Temple and Schur bounds for Ni₆ as an octahedron

All 6 sites are Ni²⁺ (s = 1). H = Σ J Sᵢ·Sⱼ over 12 bonds (model values, cm⁻¹):
J = 16 on 2–3
J = 14 on 1–5
J = 12 on 1–2, 1–3, 1–4, 2–5, 2–6, 3–4, 3–6, 4–5, 5–6
J = 8 on 4–6
Bound E(S), the lowest energy of total spin S, and find the ground state's spin.

Bounds are rounded outwards (lower ones down, upper ones up), and the squared elements w and the terms of Schur's sum are rounded up. Errors and differences come from the printed numbers.

With S(…) summing spins, H is H₀ = 12 S(1,6)·S(3,5) + 12 S(1,3,5,6)·S(2,4) plus V = 2 S₁·S₅ + 4 S₂·S₃ − 4 S₄·S₆. If S(1,6), S(3,5), S(1,3,5,6) and S(2,4) have spins a, b, c and d, H₀ has Kambe's levels ε = −6 a(a+1) − 6 b(b+1) − 6 d(d+1) + 6 S(S+1). Piece by piece,
  2 S₁·S₅ ≥ −2×1×(1 + 1) = −4
  4 S₂·S₃ ≥ −4×1×(1 + 1) = −8
  −4 S₄·S₆ ≥ −4×1×1 = −4
So V ≥ −4 − 8 − 4 = −16.

By Weyl, a sector's nth level is at least its nth ε − 16; ρ is this bound for n = 2. Its first Kambe state has ⟨H⟩ = η ≥ E, where each bond of V adds J × projection factors × the dot product of the groups it joins. V's squared elements w to other states follow from 6j symbols, and only nonzero ones are listed. Temple gives E ≥ η − Σw/(ρ − η) if η < ρ. The Schur complement gives E ≥ L if L < ρ and Σ w/(ε − 16 − L) ≤ η − L.

S = 0, 15 multiplets: (a, b, c, d) = (2, 2, 2, 2) at ε = −108, (2, 2, 1, 1) at −84, (1, 2, 2, 2) at −84, (2, 1, 2, 2) at −84, …
  η = −108 + 2×(1/2)×(1/2)×(−3) + 4×(1/2)×(1/4)×(−6) − 4×(1/2)×(1/4)×(−6) = −109.5, and ρ = −100.
  To (1, 2, 2, 2) at −84: w = (2 − 4)²×7/16 = 1.75
  To (2, 1, 2, 2) at −84: w = (2 + 4)²×7/16 = 15.75
  To (1, 2, 1, 1) at −60: w = 4²×7/48 < 2.334
  To (2, 1, 1, 1) at −60: w = 4²×7/48 < 2.334
  To (1, 1, 2, 2) at −60: w = 2²×7/48 < 0.5834
  Temple: E ≥ −109.5 − 22.7514/9.5 ≥ −111.895.
  Schur: L = −111.211 works, as 1.75/11.211 + 15.75/11.211 + 2.334/35.211 + 2.334/35.211 + 0.5834/35.211 ≤ 0.1561 + 1.4049 + 0.0663 + 0.0663 + 0.0166 = 1.7102 ≤ 1.711.

S = 1, 36 multiplets: (a, b, c, d) = (2, 2, 1, 2) at ε = −96, (2, 2, 2, 2) at −96, (2, 2, 3, 2) at −96, (2, 2, 0, 1) at −72, …
  η = −96 + 2×(1/2)×(1/2)×(−5) + 4×(1/2)×(1/4)×(−3) − 4×(1/2)×(1/4)×(−3) = −98.5. The lowest ε is degenerate, so Weyl's E ≥ −112 stands.

Diagonalization certifies −110.23572 ≤ E(0) ≤ −110.23571. Errors from that upper end, relative to η − E ≈ −109.5 + 110.23571 = 0.73571, with Schur and Ritz keeping the lowest Kambe states exactly:
  Weyl: ≥ −124 (1871%)
  Temple: ≥ −111.895 (226%)
  1 state: ≥ −111.211 (133%), ≤ −109.5 (100%)
  4 states: ≥ −110.303 (9.1%), ≤ −110.106 (18%)
  7 states: ≥ −110.284 (6.6%), ≤ −110.121 (16%)
  10 states: ≥ −110.2368 (0.15%), ≤ −110.2313 (0.60%)
  14 states: ≥ −110.23572 (<0.01%), ≤ −110.23571 (<0.01%)
Second-order perturbation theory, −109.5 − 1.75/24 − 15.75/24 − 2.334/48 − 2.334/48 − 0.5834/48 ≈ −110.339, is too low by 14% of η − E.

For other spins Weyl gives E(2) ≥ −88 from (2, 2, 0, 2), E(3) ≥ −52 from (2, 2, 1, 2), E(4) ≥ −4 from (2, 2, 2, 2), and no less for the rest. That leaves S = 0 and 1 open. With every sector diagonalized, E(0) ≤ −110.23571 and any other spin has E ≥ −102.7844, so 0 is lowest, by at least 7.45131 cm⁻¹.